A donor with mass ratio 5 in a magnetic field of 3, odd in z: a lower bound from the local energy, built term by term

An electron moves at distance r from a charge 1 fixed at the origin, and at distance ρ from the z axis. Its mass is 5 along z and 1 across, so throughout, the z terms of ∇² and of products of gradients are divided by 5. A magnetic field of strength 3 is parallel to z. In the symmetric gauge, and with spin left out, it adds 3²/8 times the squared distance from the axis. E is the lowest level with angular momentum 0 about the z axis that is odd in z. In the crystal's effective atomic units
  H = −∇²/2 + V, with V = 9ρ²/8 − 1/r.
A large variational calculation gives E ≈ 0.75665 (computed), and the continuum for this symmetry starts at 1.5. The task is to prove a lower bound without a basis set.

The configurations are 0 ≤ ρ ≤ r. The lowest state is unique and has no nodes beyond those that its symmetry forces, so it is χ times a function of r and ρ, where χ = z. As ∇²χ = 0, ∇²(χf) = χΔf, where Δf = ∇²f + 2∇χ·∇f/χ. Then
  |∇r|² = 1/5 + 4ρ²/(5r²), |∇ρ|² = 1, ∇r·∇ρ = ρ/r, Δr = 12/(5r) − 4ρ²/(5r³), Δρ = 1/ρ.

The local energy of φ = χ exp(−S) is
  W = Hφ/φ = V + ΔS/2 − |∇S|²/2.
For any state ψ of this form, integration by parts gives ⟨ψ|H − W|ψ⟩ = ∫|∇ψ − ψ∇φ/φ|²/2 ≥ 0, so E ≥ inf W (Barta's inequality). Here S must be finite inside the region. It may have cusps, but no kink across a surface, which would add a delta function to W. W is concave in the coefficients of S, so optimizing them is a convex problem with one constraint for each configuration, and only a few constraints are active. Adding a multiple of f to S changes W at the rate Δf/2 − ∇S·∇f. It can raise the best bound by at most its coefficient times the sum of these rates, weighted by the active constraints' Lagrange multipliers. Limits are for ε → 0⁺. Where W diverges, the constraint is that its leading coefficient is not negative, and the rates are those of that coefficient. The rates use the printed coefficients. Multipliers and optimized values are only computed. The multipliers add up to 1, apart from those where W diverges, and negligible ones are left out. “Proved” means that W ≥ the bound, with its denominators cleared, was verified rigorously for all configurations by Bernstein subdivision. Proved bounds are rounded down, and the gaps and their percentages come from the bounds and E as printed.

Start with S = αr, for which
  W = (6α − 5)/(5r) − 2αρ²/(5r³) − α²/10 − 2α²ρ²/(5r²) + 9ρ²/8.
With α = 1.6, E ≥ −0.44 is proved, which leaves a gap of 1.2 to the computed E.
At the optimum, the active constraint is:
  (1) r = 0.5, ρ = 0.5 (perpendicular to the axis): W = −α²/2 + 8α/5 − 55/32, multiplier 1
Constraint (1) lies on r = ρ, where
  W = (4α − 5)/(5ρ) − α²/2 + 9ρ²/8.

Each new term comes from a scan of simple ones, with constants sized from the variational wave function. Every candidate in turn is added, with all the coefficients roughly optimized, and one is picked by how much of the gap it closes, with a penalty for a long Δf. The other candidates shown are sampled afterwards, favouring those that gain, but leaving out any that beat it or nearly tie. Pairs of the candidates shown are tried too, though some may be skipped. A pair is kept only if it looks clearly better than those tried that include the term picked and have no tiny coefficient. The search also tries dropping a term that it added earlier, or changing any constant in it. These tries are reported only when they are adopted.

Round 1. About 60 candidates are tried for a term βf, including these:
  f = ρ²/(1 + r), Δf = 4/(1 + r) − 32ρ²/(5r(1 + r)²) + 4ρ⁴/(5r³(1 + r)²) + 8ρ⁴/(5r²(1 + r)³) + 2ρ²/(5(1 + r)³).
  f = ρ²/(0.3 + r), Δf = 4/(0.3 + r) − 32ρ²/(5r(0.3 + r)²) + 4ρ⁴/(5r³(0.3 + r)²) + 8ρ⁴/(5r²(0.3 + r)³) + 2ρ²/(5(0.3 + r)³).
  f = ρ⁴/r³, Δf = 16ρ²/r³ − 144ρ⁴/(5r⁵) + 12ρ⁶/r⁷.
  f = ln(2 + ρ²), Δf = 8/(2 + ρ²)².
  f = ρ⁶/r⁵, Δf = 36ρ⁴/r⁵ − 66ρ⁶/r⁷ + 28ρ⁸/r⁹.
  f = rρ²/(1 + r), Δf = 4r/(1 + r) + 32ρ²/(5r(1 + r)) − 4ρ⁴/(5r³(1 + r)) − 4ρ⁴/(5r²(1 + r)²) − 34ρ²/(5(1 + r)²) + 2rρ²/(5(1 + r)³) + 8ρ⁴/(5r(1 + r)³).
With all the coefficients optimized again:
  f | rate at (1) | best β | bound
  ρ²/(1 + r) | −0.10 | −0.69 | −0.38
  ρ²/(0.3 + r) | −0.57 | −0.40 | −0.29
  ρ⁴/r³ | −2.4 | −0.19 | −0.16
  ln(2 + ρ²) | 0.079 | 0.73 | −0.39
  ρ⁶/r⁵ | −3.6 | −0.11 | −0.17
  rρ²/(1 + r) | 0.50 | 0.65 | −0.12
Keep rρ²/(1 + r), so that S = αr + βrρ²/(1 + r).
With β = 0.65 and α = 1.36, E ≥ −0.13 is proved, which leaves a gap of 0.89.
At the optimum, the active constraints are:
  (1) r = 0.36, ρ = 0.36 (perpendicular to the axis): multiplier 0.67
  (2) r = 1.03, ρ = 1.03 (perpendicular to the axis): multiplier 0.33

Round 2. About 55 candidates are tried for a term γf, including these:
  f = ρ⁴/(1 + r)², Δf = 16ρ²/(1 + r)² − 104ρ⁴/(5r(1 + r)³) + 8ρ⁶/(5r³(1 + r)³) + 24ρ⁶/(5r²(1 + r)⁴) + 6ρ⁴/(5(1 + r)⁴).
  f = ρ⁴/(0.3 + r)², Δf = 16ρ²/(0.3 + r)² − 104ρ⁴/(5r(0.3 + r)³) + 8ρ⁶/(5r³(0.3 + r)³) + 24ρ⁶/(5r²(0.3 + r)⁴) + 6ρ⁴/(5(0.3 + r)⁴).
  f = ρ⁴/r³.
  f = ln(1 + r² − ρ²), Δf = 2(3 + r² − ρ²)/(5(1 + r² − ρ²)²).
With all the coefficients optimized again:
  f | rates at (1), (2) | weighted sum | best γ | bound
  ρ⁴/(1 + r)² | 0.26, −0.74 | −0.07 | no gain (meaning under about 1% of what is left to gain)
  ρ⁴/(0.3 + r)² | 0.61, −1.9 | −0.22 | −0.091 | −0.10
  ρ⁴/r³ | −2.6, −2.6 | −2.6 | −0.38 | 0.47
  ln(1 + r² − ρ²) | 0.6, 0.6 | 0.6 | 1.3 | 0.54
Keep ln(1 + r² − ρ²), so that S = αr + βrρ²/(1 + r) + γ ln(1 + r² − ρ²).
With γ = 1.3, β = 0.56 and α = 1.32, E ≥ 0.53 is proved, which leaves a gap of 0.23.
At the optimum, the active constraints are:
  (1) r = 1.26, ρ = 0.92 (at 47° to the axis): multiplier 0.66
  (2) r = 0.26, ρ = 0.26 (perpendicular to the axis): multiplier 0.26
  (3) r = 1.8, ρ = 0 (along the axis): multiplier 0.08
Constraint (3) lies on ρ = 0, where
  W = (6α − 5)/(5r) + 2βr/(1 + r) + 3γ/(5(1 + r²)) − 2γr²/(5(1 + r²)²) − (α + 2γr/(1 + r²))²/10.

Round 3. About 55 candidates are tried for a term δf, including these:
  f = ln(0.2 + ρ), Δf = 5/(ρ(1 + 5ρ)²). It makes εW → 5δ/2 at r = 1 + ε, ρ = ε, so δ ≥ 0.
  f = ln(5 + r²), Δf = 26/(5(5 + r²)) − 4r²/(5(5 + r²)²) − 16ρ²/(5(5 + r²)²).
  f = ρ³/r², Δf = 9ρ/r² − 78ρ³/(5r⁴) + 32ρ⁵/(5r⁶).
  f = ρ⁴/(3 + r)⁴, Δf = 16ρ²/(3 + r)⁴ − 208ρ⁴/(5r(3 + r)⁵) + 16ρ⁶/(5r³(3 + r)⁵) + 16ρ⁶/(r²(3 + r)⁶) + 4ρ⁴/(3 + r)⁶.
  f = ρ²/(0.3 + r).
With all the coefficients optimized again:
  f | rates at (1), (2), (3) | weighted sum | best δ | bound
  ln(0.2 + ρ) | −1.3, −1.2, +∞ | +∞ | no gain
  ln(5 + r²) | −0.22, 0.36, 0.085 | −0.045 | −1.0 | 0.571
  ρ³/r² | −0.69, −1.8, 0 | −0.92 | −0.22 | 0.674
  ρ⁴/(3 + r)⁴ | 0.0011, 0.0031, 0 | 0.0015 | no gain
  ρ²/(0.3 + r) | −0.78, 0.63, 0.95 | −0.28 | −0.20 | 0.572
Keep ρ³/r², so that S = αr + βrρ²/(1 + r) + γ ln(1 + r² − ρ²) + δρ³/r².
With δ = −0.22, γ = 0.64, β = 0.69 and α = 1.37, E ≥ 0.671 is proved, which leaves a gap of 0.086.
At the optimum, the active constraints are:
  (1) r = 1.05, ρ = 0.58 (at 34° to the axis): multiplier 0.78
  (2) r = 0.36, ρ = 0.36 (perpendicular to the axis): multiplier 0.12
  (3) r = 1.73, ρ = 1.66 (at 74° to the axis): multiplier 0.1

Round 4. About 55 candidates are tried for a term ηf, including these:
  f = ρ⁴/(3 + r)², Δf = 16ρ²/(3 + r)² − 104ρ⁴/(5r(3 + r)³) + 8ρ⁶/(5r³(3 + r)³) + 24ρ⁶/(5r²(3 + r)⁴) + 6ρ⁴/(5(3 + r)⁴).
  f = r²/(3 + r), Δf = 26/(5(3 + r)) − 16r/(5(3 + r)²) − 12ρ²/(5r(3 + r)²) + 2r²/(5(3 + r)³) + 8ρ²/(5(3 + r)³).
  f = ρ²/(r(0.3 + r)), Δf = 4/(r(0.3 + r)) − 6ρ²/(r³(0.3 + r)) + 12ρ⁴/(5r⁵(0.3 + r)) − 6ρ²/(r²(0.3 + r)²) + 12ρ⁴/(5r⁴(0.3 + r)²) + 2ρ²/(5r(0.3 + r)³) + 8ρ⁴/(5r³(0.3 + r)³).
  f = ρ³/(0.3 + r)², Δf = 9ρ/(0.3 + r)² − 84ρ³/(5r(0.3 + r)³) + 8ρ⁵/(5r³(0.3 + r)³) + 24ρ⁵/(5r²(0.3 + r)⁴) + 6ρ³/(5(0.3 + r)⁴).
  f = ln(0.2 + ρ²), Δf = 20/(1 + 5ρ²)².
  f = r²/(5 + r²), Δf = 2(65 + 9r² − 16ρ²)/(5 + r²)³.
  f = ρ⁴/r², Δf = 16ρ²/r² − 98ρ⁴/(5r⁴) + 32ρ⁶/(5r⁶).
With all the coefficients optimized again:
  f | rates at (1), (2), (3) | weighted sum | best η | bound
  ρ⁴/(3 + r)² | 0.102, 0.0596, −1.25 | −0.038 | −0.17 | 0.678
  r²/(3 + r) | 0.123, 0.418, −1.26 | 0.020 | 0.36 | 0.678
  ρ²/(r(0.3 + r)) | −0.031, −3.0, −0.51 | −0.44 | −0.053 | 0.693
  ρ³/(0.3 + r)² | 0.46, 0.28, −2.4 | 0.15 | 0.17 | 0.695
  ln(0.2 + ρ²) | −0.85, 0.78, −3.1 | −0.88 | −0.022 | 0.688
  r²/(5 + r²) | 0.056, 0.29, −0.64 | 0.014 | 0.18 | 0.675
  ρ⁴/r² | 1.06, 0.443, −7.43 | 0.14 | 0.026 | 0.675
Keep ρ³/(0.3 + r)², so that S = αr + βrρ²/(1 + r) + γ ln(1 + r² − ρ²) + δρ³/r² + ηρ³/(0.3 + r)².
With η = 0.17, δ = −0.24, γ = 0.74, β = 0.667 and α = 1.253, E ≥ 0.694 is proved, which leaves a gap of 0.063.

In all, S = 1.253r + 0.667rρ²/(1 + r) + 0.74 ln(1 + r² − ρ²) − 0.24ρ³/r² + 0.17ρ³/(0.3 + r)²
gives E ≥ 0.694. The gap is 5.2% of the first one, and 8.4% of the binding energy. Optimized, all the terms give 0.695, and leaving out one that was added earlier would give:
  without rρ²/(1 + r): −0.15
  without ln(1 + r² − ρ²): 0.54
  without ρ³/r²: 0.54